When does the finite-range well 1 − r⁴ first bind in two dimensions, |m| = 1? Pointwise and averaged bounds

Take H = −∇² − g v(r) (ħ = 1, mass ½) in the continuum in two dimensions, with v(r) = 1 − r⁴ for r < 1 and v = 0 beyond. Bound states with |m| = 1 appear at g = g₁, g₂, …. Write the radial function at zero energy as r f, and bound g₁ by iterating from f₀ = 1. Compare the start 1 − r⁴/3, and the case of |m| = 2.

Bounds are rounded outwards (lower ones down, upper ones up), and Temple's parameter ρ is rounded down. Errors and gaps come from the printed numbers.

Let h = Gf be the bounded solution of −h″ − 3h′/r = v f on r ≤ 1 with h′(1) = −2h(1), which joins on to the radial function 1/r outside. G has a positive kernel and eigenvalues 1/gⱼ, so g₁ lies between the extremes of f/Gf for any positive f (Collatz–Wielandt). Put fₙ₊₁ = Gfₙ.

v f₀ = 1 − r⁴
f₁ = 1/6 − r²/8 + r⁶/48
f₀/f₁ has its minimum 1/(1/6) = 6 at r = 0, and has its maximum 1/(1/16) = 16 at r = 1. Indeed f₀ − 6f₁ = r²(6 − r⁴)/8 ≥ 0.
v f₁ = 1/6 − r²/8 − r⁴/6 + 7r⁶/48 − r¹⁰/48
f₂ = 47/2304 − r²/48 + r⁴/192 + r⁶/288 − 7r⁸/3840 + r¹²/8064
f₁/f₂ has its minimum (1/6)/(47/2304) = 384/47 ≈ 8.1702 at r = 0, and has its maximum (1/16)/(11/1680) = 105/11 ≈ 9.5455 at r = 1.
v f₂ = 47/2304 − r²/48 − 35r⁴/2304 + 7r⁶/288 − 9r⁸/1280 − r¹⁰/288 + 157r¹²/80640 − r¹⁶/8064
f₃ = 117797/50803200 − 47r²/18432 + r⁴/1152 + 35r⁶/110592 − 7r⁸/23040 + 3r¹⁰/51200 + r¹²/48384 − 157r¹⁴/18063360 + r¹⁸/2903040
f₂/f₃ has its minimum (47/2304)/(117797/50803200) = 1036350/117797 ≈ 8.7978 at r = 0, and has its maximum (11/1680)/(1859/2580480) = 1536/169 ≈ 9.0888 at r = 1. Then f₄ is found in the same way, but not written out.

G is symmetric, so aᵢ₊ⱼ = ∫₀¹ r³ v fᵢ fⱼ dr depends only on i + j, and each aₖ/aₖ₊₁ is a Rayleigh quotient above g₁.
a₀ = 1/4 − 1/8 = 1/8 = 0.125
a₁ = 1/24 − 1/48 − 1/48 + 7/480 − 1/672 = 11/840 ≈ 0.01309524, a₀/a₁ = 105/11 ≈ 9.545455
a₂ = 47/9216 − 1/288 − 35/18432 + 7/2880 − 3/5120 − 1/4032 + 157/1290240 − 1/161280 = 1859/1290240 ≈ 0.001440817, a₁/a₂ = 1536/169 ≈ 9.088757
a₃ = 265399/1660538880 ≈ 0.0001598270, a₂/a₃ = 2392533/265399 ≈ 9.014853
a₄ ≈ 0.000017756918, a₃/a₄ ≈ 9.000832

Temple's inequality needs a number ρ ≤ g₂. Here Tr G = ∫₀¹ r v dr/2 = 1/6 ≈ 0.16667, so g₁ ≤ a₁/a₂ ≤ 9.089 gives g₂ ≥ 1/(1/6 − 1/9.089) ≥ 17.6. With ρ = 17.6, g₁ ≥ (ρaₖ₊₁ − aₖ)/(ρaₖ₊₂ − aₖ₊₁) if the numerator is positive, and k = 0 gives about 0.105476/0.0122631. The row for fₙ gives the extremes of fₙ₋₁/fₙ, and then Temple's lower and Rayleigh's upper bound from the unrounded moments up to a₂ₙ, each pair with its relative gap.

iterate | least ratio | greatest | gap/g₁ | Temple | Rayleigh | gap/g₁
f₁ | 6.00 | 16.00 | 111% | 8.60 | 9.089 | 5.4%
f₂ | 8.17 | 9.55 | 15% | 8.986 | 9.0009 | 0.17%
f₃ | 8.79 | 9.089 | 3.3% | 8.99686 | 8.99747 | 0.0068%
f₄ | 8.952 | 9.015 | 0.70% | 8.997297 | 8.9973227 | 0.00029%

A validated node count gives 8.99731640 < g₁ < 8.99731641, and g₂ ≈ 43.68. Measured from the middle of that interval, the last step divided the least ratio's error by 4.6 and Rayleigh's by 24. Knowing g₂ ≥ 43.6 would raise Temple's bound at f₂ to 8.99718, and cut its error from 0.13% to 0.0015%.

Starting instead from f₀ = 1 − r⁴/3:
v f₀ = 1 − 4r⁴/3 + r⁸/3
f₁ = 7/45 − r²/8 + r⁶/36 − r¹⁰/360
f₀/f₁ has its minimum 1/(7/45) = 45/7 ≈ 6.4286 at r = 0, and has its maximum (2/3)/(1/18) = 12 at r = 1. Indeed f₀ − (45/7)f₁ = r²(135 − 56r² − 30r⁴ + 3r⁸)/168 ≥ 0.
v f₁ = 7/45 − r²/8 − 7r⁴/45 + 11r⁶/72 − 11r¹⁰/360 + r¹⁴/360
f₂ = 43/2304 − 7r²/360 + r⁴/192 + 7r⁶/2160 − 11r⁸/5760 + 11r¹²/60480 − r¹⁶/103680
f₁/f₂ has its minimum (7/45)/(43/2304) = 1792/215 ≈ 8.3349 at r = 0, and has its maximum (1/18)/(269/45360) = 2520/269 ≈ 9.3680 at r = 1.
a₀ = 1/4 − 5/24 + 7/108 − 1/144 = 43/432 ≈ 0.09953704
a₁ = 7/180 − 1/48 − 7/270 + 7/360 + 7/1620 − 11/1890 + 7/9720 − 1/23760 = 1006/93555 ≈ 0.01075303, a₀/a₁ = 148995/16096 ≈ 9.256648
a₂ = 77647/65318400 ≈ 0.001188746, a₁/a₂ = 7726080/854117 ≈ 9.045693
So a₁/a₂ gives g₁ ≤ 9.046, an error of 0.54% instead of 1.0%, and f₁/f₂ lies between 8.33 and 9.37, a gap of 12% instead of 15%.

For |m| = 2, the radial function is r²f, −h″ − 5h′/r = v f with h′(1) = −4h(1), and aᵢ₊ⱼ = ∫₀¹ r⁵ v fᵢ fⱼ dr. From f₀ = 1:
v f₀ = 1 − r⁴
f₁ = 1/12 − r²/12 + r⁶/60
f₀/f₁ has its minimum 1/(1/12) = 12 at r = 0, and has its maximum 1/(1/60) = 60 at r = 1. Indeed f₀ − 12f₁ = r²(5 − r⁴)/5 ≥ 0.
v f₁ = 1/12 − r²/12 − r⁴/12 + r⁶/10 − r¹⁰/60
f₂ = 13/2880 − r²/144 + r⁴/384 + r⁶/720 − r⁸/960 + r¹²/11520
f₁/f₂ has its minimum (1/12)/(13/2880) = 240/13 ≈ 18.462 at r = 0, and has its maximum (1/60)/(7/11520) = 192/7 ≈ 27.429 at r = 1.
a₀ = 1/6 − 1/10 = 1/15 ≈ 0.06666667
a₁ = 1/72 − 1/96 − 1/120 + 1/120 − 1/960 = 7/2880 ≈ 0.002430556, a₀/a₁ = 192/7 ≈ 27.42857
a₂ = 13/17280 − 1/1152 − 11/57600 + 1/1440 − 1/3840 − 1/11520 + 13/207360 − 1/253440 = 283/2851200 ≈ 0.00009925645, a₁/a₂ = 6930/283 ≈ 24.48763
a₃ = 4993/1197504000 ≈ 4.169506×10⁻⁶, a₂/a₃ = 118860/4993 ≈ 23.80533
a₄ ≈ 1.765961×10⁻⁷, a₃/a₄ ≈ 23.61041
Tr G² = 1/480 ≈ 0.0020833 and g₁ ≤ a₁/a₂ ≤ 24.49 allow ρ = 49. Temple's quotient at f₂ is about 0.000105049/(4.48370×10⁻⁶), so the moments give 23.429 ≤ g₁ ≤ 23.611, while f₁/f₂ lies between 18.4 and 27.5. These gaps are 0.77% and 39% of the node count's g₁ ≈ 23.52.